The order of levels in a Mie (4, 3) potential in three dimensions

A particle in three dimensions has H = −∇² + V with V = 64/r⁴ − 256/(3r³) (ħ²/2m = 1). Let E(n, ℓ) be the level with n radial nodes and angular momentum ℓ ≥ 0. Place E(1, 1) among the nodeless levels E(0, ℓ).

Bounds are rounded outwards (lower ones down, upper ones up). Percentages come from the rounded numbers as printed.

Sector ℓ = 1. Writing ψ = rYf(r), with Y a spherical harmonic, makes f a radial function in 5 dimensions, with ∇²f = f″ + 4f′/r and weight r⁴. Let ξ = P exp(−∫W dr) have one node. States that vanish at ξ's node form a subspace of codimension one, on which Barta's argument works on each side, so E(1, 1) ≥ inf U with U = Hξ/ξ = V + div W − W² + (2WP′ − ∇²P)/P and div W = W′ + 4W/r. W is chosen to cancel the pole, and primes mean d/dr. Take P = r − 4/3 and W = 8/r − 8/r². Then
  2WP′ − ∇²P = 12/r − 16/r² = (12/r²)(r − 4/3)
  V + div W − W² = 80/(3r³) − 40/r²
  U = 80/(3r³) − 28/r²
  r³(U + 343/75) = 343r³/75 − 28r + 80/3 = (r − 10/7)²(343r/75 + 196/15) ≥ 0
so E(1, 1) ≥ −343/75 > −4.58.

Take φ = r⁶ e^(−5r) and the orthogonal χ = (r − 17/10)φ. Matrix elements are taken as (g, Hh) = ∫(g′h′ + Vgh). Averaging over the normalized φ², ⟨rⁿ⁺¹⟩/⟨rⁿ⟩ = (n + 17)/10, so ⟨1/r⁴⟩ = 125/546, ⟨1/r³⟩ = 25/84, ⟨1/r²⟩ = 5/12, ⟨1/r⟩ = 5/8, ⟨r⟩ = 17/10 and ⟨r²⟩ = 153/50. Then
  (φ, Hφ) = ⟨25 − 60/r + 36/r² − 256/(3r³) + 64/r⁴⟩ = 25 − 75/2 + 15 − 1600/63 + 4000/273 = −13505/1638
  (φ, Hχ) = ⟨25r − 215/2 + 144/r − 2198/(15r²) + 3136/(15r³) − 544/(5r⁴)⟩ = 85/2 − 215/2 + 90 − 1099/18 + 560/9 − 6800/273 = 229/182
  (χ, Hχ) = ⟨25r² − 155r + 1369/4 − 6023/(15r) + 34363/(75r²) − 34816/(75r³) + 4624/(25r⁴)⟩ = 153/2 − 527/2 + 1369/4 − 6023/24 + 34363/180 − 8704/63 + 11560/273 = −20219/32760
  ‖χ‖² = ⟨r² − 17r/5 + 289/100⟩ = 153/50 − 289/50 + 289/100 = 17/100
The Ritz values solve (E + 13505/1638)(E + 101095/27846) = 1311025/140777, so E(0, 1) ≤ −11810/1989 − √((21415/9282)² + 1311025/140777) < −9.76 and E(1, 1) ≤ −11810/1989 + √((21415/9282)² + 1311025/140777) < −2.11.

Sector ℓ = 2, where ψ = r²f(r) times a harmonic and the weight is r⁶. Take f = φ = r⁷ e^(−15r/2), so that f′/φ = 7/r − 15/2. Averaging over the normalized φ², ⟨rⁿ⁺¹⟩/⟨rⁿ⟩ = (n + 21)/15, so ⟨1/r⁴⟩ = 1125/2584, ⟨1/r³⟩ = 75/152, ⟨1/r²⟩ = 45/76 and ⟨1/r⟩ = 3/4. Then
  kinetic = ⟨225/4 − 105/r + 49/r²⟩ = 225/4 − 315/4 + 2205/76 = 495/76
  potential = ⟨−256/(3r³) + 64/r⁴⟩ = −800/19 + 9000/323 = −4600/323
and E(0, 2) ≤ 495/76 − 4600/323 = −9985/1292 < −7.72.

Sector ℓ = 4, where ψ = r⁴f(r) times a harmonic and the weight is r¹⁰. Here H ≥ inf U with U = V + div W − W² and div W = W′ + 10W/r. For W = 10/r − 8/r²,
  div W = 90/r² − 64/r³ and W² = 100/r² − 160/r³ + 64/r⁴
  U = 32/(3r³) − 10/r²
  r³(U + 125/96) = 125r³/96 − 10r + 32/3 = (r − 8/5)²(125r/96 + 25/6) ≥ 0
so E(0, 4) ≥ −125/96 > −1.31.

So E(0, 2) < E(1, 1) < E(0, 4), with −4.58 ≤ E(1, 1) ≤ −2.11, a width of 31% of its numerical height above E(0, 1). These bounds don't place E(0, 3). Numerically (uncertified), E(1, 1) ≈ −2.461, E(0, 1) ≈ −10.514, E(0, 2) ≈ −7.909, E(0, 3) ≈ −4.491 and E(0, 4) ≈ −0.968.